Counting the levels below a threshold: one N–H σ bond and two lone pairs of methylhydrazine with its N2–H7 bond stretched to 1.95 Å

Methylhydrazine (CH₆N₂, SMILES CNN, with its heavy atoms numbered from the left), with its N2–H7 bond stretched from 1.02 to 1.95 Å. We keep 6 electrons in 4 localized RHF/cc-pVDZ orbitals, and freeze the other 20. Filled in the mean field: 1 = sp(N2), 2 = sp(N3), 3 = σ(N2–H7). Empty: 4 = σ*(N2–H7).
H = Σ h_pq E_pq + ½ Σ (pq|rs) (E_pq E_rs − δ_qr E_ps), where E_pq = a†_p↑ a_q↑ + a†_p↓ a_q↓. It is defined by these rounded integrals, in millihartree, with h_pq = h_qp and (pq|rs) = (qp|rs) = (rs|pq). Any others are small, and are set to zero.
h11 = −2753, h22 = −2317, h33 = −2158, h44 = −2090, h12 = −31, h13 = −91, h14 = −46, h23 = −89, h24 = −3, h34 = −446
(11|11) = 783, (11|22) = 299, (11|33) = 413, (11|44) = 478, (22|22) = 720, (22|33) = 252, (22|44) = 274, (33|33) = 465, (33|44) = 476, (44|44) = 520
(12|12) = 1, (13|13) = 29, (14|14) = 43, (23|23) = 3, (24|24) = 13, (34|34) = 178
(11|12) = −4, (11|13) = 3, (11|14) = 2, (11|23) = 20, (11|24) = 20, (11|34) = 180, (22|12) = −3, (22|13) = −2, (22|14) = −2, (22|23) = 5, (22|24) = −61, (22|34) = 55, (33|12) = 1, (33|13) = 24, (33|14) = 26, (33|24) = 24, (33|34) = 10, (44|13) = 17, (44|14) = 21, (44|23) = 4, (44|24) = 26, (44|34) = 41
(12|13) = 3, (12|14) = 4, (12|34) = −1, (13|14) = 34, (13|23) = −1, (13|34) = 2, (14|23) = −2, (23|34) = 21, (24|34) = −3

How many singlet levels lie below 500, measured from the energy of |2220⟩? Upper bounds on the levels give a least number, and lower bounds a greatest. The exact low levels and their states were computed first, by diagonalization. No proof relies on them, but they were used to pose the problem, and help to choose where to start, which bounds to try or keep and when to stop. A ket such as |u22d⟩ is the normalized, spin-adapted configuration with those occupations n1, n2, …, where u and d are single electrons that raise and lower the running spin by ½ (Condon–Shortley phases, creators in orbital order). Numbers are shown rounded, so 0.00 need not be exactly zero, and bounds are rounded outwards. Any number whose inputs aren't all shown comes from unrounded values, and a list of the lowest or largest may stop within a tie.

Setting up
E₁ ≤ E₂ ≤ … are the levels of H on the 10 singlet configurations of 6 electrons.
Measure energies from ⟨2220|H|2220⟩ = 2h11 + 2h22 + 2h33 + (11|11) + (22|22) + (33|33) + 4(11|22) + 4(11|33) + 4(22|33) − 2(12|12) − 2(13|13) − 2(23|23) = −2·2753 − 2·2317 − 2·2158 + 783 + 720 + 465 + 4·299 + 4·413 + 4·252 − 2 − 2·29 − 2·3 = −8698. The mean field of |2220⟩, F_pq = h_pq + Σ_r n_r [(pq|rr) − ½(pr|rq)], has F11 = −576, F22 = −499, F33 = −395, F44 = 132, F12 = −35, F13 = −68 and F23 = −47, with the rest at most 2 in size.
The lowest diagonal energies:
  |2220⟩ at 0
  ⟨u22d|H|u22d⟩ = F44 − F11 − (11|44) + 2(14|14) = 132 + 576 − 478 + 2·43 = 316 (sp(N2) → σ*)
  ⟨2u2d|H|2u2d⟩ = F44 − F22 − (22|44) + 2(24|24) = 132 + 499 − 274 + 2·13 = 383 (sp(N3) → σ*)
  ⟨22ud|H|22ud⟩ = F44 − F33 − (33|44) + 2(34|34) = 132 + 395 − 476 + 2·178 = 407 (σ → σ*)
Five diagonal energies are below 500.

At least how many?
The eigenvalues of H in a trial space of selected configurations (Ritz values) bound the levels from above, in order. Select |2220⟩, |u22d⟩, |2u2d⟩, |22ud⟩, |2202⟩ and |u2d2⟩. Their matrix's lower triangle:
  |2220⟩: 0
  |u22d⟩: 2.8, 316
  |2u2d⟩: −1.4, 35, 383
  |22ud⟩: 0, 51, 37, 407
  |2202⟩: 178, −2.8, −29.7, 43.8, 491
  |u2d2⟩: 0, 173, −3, 5, −82, 510
The lowest Ritz values are −59.5, 199.7, 343.5, 430.1, 533.8 and 659.4, so at least four levels lie below 500.
The next, at 533.8, belongs to 0.71|2202⟩ + 0.42|22ud⟩ + 0.37|u22d⟩ + 0.34|u2d2⟩ + …. A configuration outside the space, with the coupling r to it and lying Δ higher, should lower it by the gain √(Δ²/4 + r²) − Δ/2. The largest gains:
  |2ud2⟩: r = −0.71·51 + 0.34·35 + 0.42·20 + 0.24·4.2 + … = −14.5, Δ = 90, gain 2.3
  |2022⟩: r = 0.0409·122 + 0.24·13 + 0.71·3 = 10.2, Δ = 898, gain 0.12
  |ud22⟩: r = 0.34·59 − 0.041·25 + 0.71·1.4 − 0.42·2 + … = 19, Δ = 177, gain 2.0
  |0222⟩: r = 0.71·29 − 0.42·48.1 − 0.34·52.3 + 0.37·29.7 + … = 3.43, Δ = 359, gain 0.033
All the gains together would take it to 533.8 − 4.5 = 529. The exact levels agree that it stays above 500, so try to prove E₅ ≥ 500.

A lower bound on E₅
Gershgorin's theorem, with positive weights w, comes from a square (w_g c_f ± w_f c_g)² in the amplitudes of each two coupled configurations. Outside a chosen model space, it puts H above the diagonal matrix G_f = H_ff − R_f/w_f, with R_f = Σ |H_fg| w_g over the others outside. If the model space has m configurations, then by min-max level m + 1 is at least the lowest row G_f.
Take |2220⟩, |u22d⟩, |2u2d⟩, |22ud⟩ and |2202⟩ as the model space. With more than four configurations it will need folding, so aim at 505 to leave room for that. Equal weights give:
  |u2d2⟩: 510 − (59 to |ud22⟩ + 52.3 to |0222⟩ + 35 to |2ud2⟩) = 363.7
  |2ud2⟩: 624 − (58 to |2022⟩ + 35 to |u2d2⟩ + 36 to 2 others) = 495
  |ud22⟩: 711 − (59 to |u2d2⟩ + 45 to |2022⟩ + 76 to 2 others) = 531
  |0222⟩: 893 − (52 to |u2d2⟩ + 44 to |ud22⟩ + 5.2 to 2 others) = 792
  |2022⟩: 1432 − (58 to |2ud2⟩ + 45 to |ud22⟩ + 1 to |0222⟩) = 1328
So E₆ ≥ 363. No weights can lift every row above a configuration's second-order energy, the lowest root of t = H_ff − Σ H_fg²/(H_gg − t), since each neighbour g needs w_g ≥ |H_fg| w_f/(H_gg − t). The lowest root, for |u2d2⟩, is t = 510 − 59²/(711 − t) − 35²/(624 − t) − 52²/(893 − t) = 480. So weights can't show that E₆ ≥ 505. With one more configuration in the model space, the most that weights could give (computed, as the lowest level outside it if every coupling is made negative) is 606 for |u2d2⟩, 484 for |2ud2⟩ and 493 for |ud22⟩.
Take |2220⟩, |u22d⟩, |2u2d⟩, |22ud⟩, |2202⟩ and |u2d2⟩ as the model space. Equal weights give:
  |2ud2⟩: 624 − (58 to |2022⟩ + 32 to |ud22⟩ + 4.2 to |0222⟩) = 529.8
  |ud22⟩: 711 − (45 to |2022⟩ + 44 to |0222⟩ + 32 to |2ud2⟩) = 590
  |0222⟩: 893 − (44 to |ud22⟩ + 4.2 to |2ud2⟩ + 1 to |2022⟩) = 844
  |2022⟩: 1432 − (58 to |2ud2⟩ + 45 to |ud22⟩ + 1 to |0222⟩) = 1328
So E₇ ≥ 529. That leaves at most six levels below 500.

Folding
Take |2220⟩, |u22d⟩, |2u2d⟩, |22ud⟩, |2202⟩ and |u2d2⟩ as the model space. To reach a target t, start at w = 1 and keep raising each weight to the first whole number above R_f/(H_ff − t).
Take the target t = 0.3 H_ff + 410, the best for the fold below of ten that were tried, each raised by bisection as far as limited weights allow. Two rows fall short, needing 94/27 = 3.5 for |2ud2⟩ and 121/88 = 1.4 for |ud22⟩. The weights settle at 19 for |2ud2⟩; 10 for |ud22⟩; 3 for |0222⟩ and |2022⟩. For example:
  |2ud2⟩: 624 − (32·10 to |ud22⟩ + 58·3 to |2022⟩ + 4.2·3 to |0222⟩)/19 = 597
Let i and j run over a model space, and on the span of the other configurations let H be at least a diagonal matrix with entries b_f > e. Completing the square in their amplitudes folds them into the effective Hamiltonian M_ij = H_ij − Σ_f H_if H_fj/(b_f − e) (Löwdin's partitioning). As H − e has no more negative eigenvalues than M − e, and M falls as e rises, level k is at least the lesser of e and M's k-th eigenvalue.
Fold into |2220⟩, |u22d⟩, |2u2d⟩, |22ud⟩, |2202⟩ and |u2d2⟩, with b_f = 0.3 H_ff + 410 and e = 500. The largest terms:
  |2ud2⟩: couplings 4.2, −1, 14, 20, −51, 35; H_ff = 624, b_f − e = 97
  |2022⟩: couplings 13, 0, 122, 0, 3, 0; H_ff = 1432, b_f − e = 340
  |ud22⟩: couplings 0, −1, −25, −2, 1.4, 59; H_ff = 711, b_f − e = 123
  |0222⟩: couplings 43, 30, −5.7, −48, 29, −52; H_ff = 893, b_f − e = 178
Then:
  M11 = 0 − 43²/178 − 13²/340 − 4.2²/97 = −11
  M22 = 316 − 30²/178 − 1²/97 − 1²/123 = 311
  M33 = 383 − 122²/340 − 25²/123 − 14²/97 − … = 332
  M44 = 407 − 48²/178 − 20²/97 − 2²/123 = 390
  M56 = −82 + 51·35/97 + 29·52/178 − 1.4·59/123 = −56
M's lower triangle:
  |2220⟩: −11
  |u22d⟩: −4, 311
  |2u2d⟩: −5, 36, 332
  |22ud⟩: 11, 59, 32.2, 390
  |2202⟩: 173, −8, −22, 62, 460
  |u2d2⟩: 11, 183, 2, −15, −56, 454
Its lowest eigenvalues are −70, 169, 306, 393 and 529. That leaves at most four levels below 500.

Result
Exactly four levels lie below 500. Diagonalization gives E₁ = −61, E₂ = 193, E₃ = 333, E₄ = 413 and E₅ = 529 (computed).

A second case: one N–H σ bond and two lone pairs of methylhydrazine with its N2–H7 bond stretched to 1.15 Å

Methylhydrazine (CH₆N₂, SMILES CNN, with its heavy atoms numbered from the left), with its N2–H7 bond stretched from 1.02 to 1.15 Å. We keep 6 electrons in 4 localized RHF/cc-pVDZ orbitals, and freeze the other 20. Filled in the mean field: 1 = sp(N2), 2 = sp(N3), 3 = σ(N2–H7). Empty: 4 = σ*(N2–H7).
Now H has these integrals:
h11 = −2814, h22 = −2373, h33 = −2992, h44 = −2152, h12 = −14, h13 = −160, h14 = −46, h23 = −43, h24 = −8, h34 = −385
(11|11) = 738, (11|22) = 300, (11|33) = 511, (11|44) = 496, (22|22) = 726, (22|33) = 286, (22|44) = 274, (33|33) = 719, (33|44) = 646, (44|44) = 639
(12|12) = 1, (13|13) = 34, (14|14) = 31, (23|23) = 1, (24|24) = 2, (34|34) = 172
(11|12) = −3, (11|13) = 35, (11|14) = 5, (11|23) = 1, (11|24) = 7, (11|34) = 146, (22|12) = −2, (22|13) = −4, (22|14) = −5, (22|23) = 5, (22|24) = −22, (22|34) = 34, (33|13) = 22, (33|14) = 31, (33|23) = −10, (33|24) = 11, (33|34) = 51, (44|12) = −1, (44|13) = 15, (44|14) = 24, (44|23) = −9, (44|24) = 13, (44|34) = 21
(12|34) = −1, (13|14) = 26, (13|23) = −1, (13|34) = 12, (14|23) = −2, (14|34) = −5, (23|34) = 5, (24|34) = −5

How many singlet levels lie below 950, measured from the energy of |2220⟩? Upper bounds on the levels give a least number, and lower bounds a greatest. Again the exact levels and states were used to pose the problem, and help to choose where to start and when to stop.

Setting up
E₁ ≤ E₂ ≤ … are the levels of H on the 10 singlet configurations of 6 electrons.
Measure energies from ⟨2220|H|2220⟩ = 2h11 + 2h22 + 2h33 + (11|11) + (22|22) + (33|33) + 4(11|22) + 4(11|33) + 4(22|33) − 2(12|12) − 2(13|13) − 2(23|23) = −2·2814 − 2·2373 − 2·2992 + 738 + 726 + 719 + 4·300 + 4·511 + 4·286 − 2 − 2·34 − 2 = −9859. The mean field of |2220⟩ has F11 = −489, F22 = −477, F33 = −714, F44 = 475, F12 = −18, F13 = −111 and F23 = −46, with the rest at most 1 in size.
The lowest diagonal energies:
  |2220⟩ at 0
  ⟨u22d|H|u22d⟩ = F44 − F11 − (11|44) + 2(14|14) = 475 + 489 − 496 + 2·31 = 530 (sp(N2) → σ*)
  ⟨2u2d|H|2u2d⟩ = F44 − F22 − (22|44) + 2(24|24) = 475 + 477 − 274 + 2·2 = 682 (sp(N3) → σ*)
  ⟨22ud|H|22ud⟩ = F44 − F33 − (33|44) + 2(34|34) = 475 + 714 − 646 + 2·172 = 887 (σ → σ*)
  |u2d2⟩ at 1256
Four diagonal energies are below 950.

At least how many?
Select |2220⟩, |u22d⟩, |2u2d⟩, |22ud⟩, |u2d2⟩ and |ud22⟩. Their matrix's lower triangle:
  |2220⟩: 0
  |u22d⟩: −1.4, 530
  |2u2d⟩: 1.4, 19, 682
  |22ud⟩: 0, 86, 45, 887
  |u2d2⟩: 7.1, 151, −3, 20, 1256
  |ud22⟩: 0, −7, −28, −2, 60, 1349
The lowest Ritz values are −0.1, 482.9, 671.5, 909.1, 1256.0 and 1384.6, so at least four levels lie below 950.
The next, at 1256.0, belongs to 0.83|u2d2⟩ − 0.51|ud22⟩ + 0.19|u22d⟩ + 0.10|22ud⟩ + …. The largest gains:
  |2202⟩: r = −0.83·139 − 0.096·42 − 0.19·17 + 0.0045·172 + … = −123, Δ = 240, gain 52
  |2ud2⟩: r = −0.51·72 + 0.83·19 + 0.034·13 + 0.096·2 + … = −20.4, Δ = 145, gain 2.8
  |2022⟩: r = 0.51·25.5 + 0.034·51 + 0.0045·2 = 15, Δ = 921, gain 0.24
  |0222⟩: r = −0.83·157 + 0.51·24 + 0.19·25 − 0.096·37 + … = −117, Δ = 127, gain 70
All the gains together would take it to 1256 − 124 = 1132. The exact levels agree that it stays above 950, so try to prove E₅ ≥ 950.

A lower bound on E₅
Take |2220⟩, |u22d⟩, |2u2d⟩ and |22ud⟩ as the model space. Equal weights give:
  |u2d2⟩: 1256 − (157 to |0222⟩ + 139 to |2202⟩ + 60 to |ud22⟩ + 19 to |2ud2⟩) = 881
  |ud22⟩: 1349 − (72 to |2ud2⟩ + 60 to |u2d2⟩ + 25.5 to |2022⟩ + 25.5 to 2 others) = 1166
  |2ud2⟩: 1401 − (91 to |2022⟩ + 72 to |ud22⟩ + 69 to |2202⟩ + 19 to |u2d2⟩) = 1150
The other three rows are at least 1166. So E₅ ≥ 881. The lowest root, for |u2d2⟩, is t = 1256 − 157²/(1383 − t) − 139²/(1496 − t) − 60²/(1349 − t) − … = 1103.
Try the target t = 950. One row falls short, needing 375/306 = 1.2 for |u2d2⟩. The weights settle at 2 for |u2d2⟩; 1 elsewhere. For example:
  |u2d2⟩: 1256 − (157 to |0222⟩ + 138.6 to |2202⟩ + 79 to 2 others)/2 = 1069
So E₅ ≥ 950. That leaves at most four levels below 950.

Result
Exactly four levels lie below 950. Diagonalization gives E₁ = −21, E₂ = 479, E₃ = 669, E₄ = 907 and E₅ = 1148 (computed).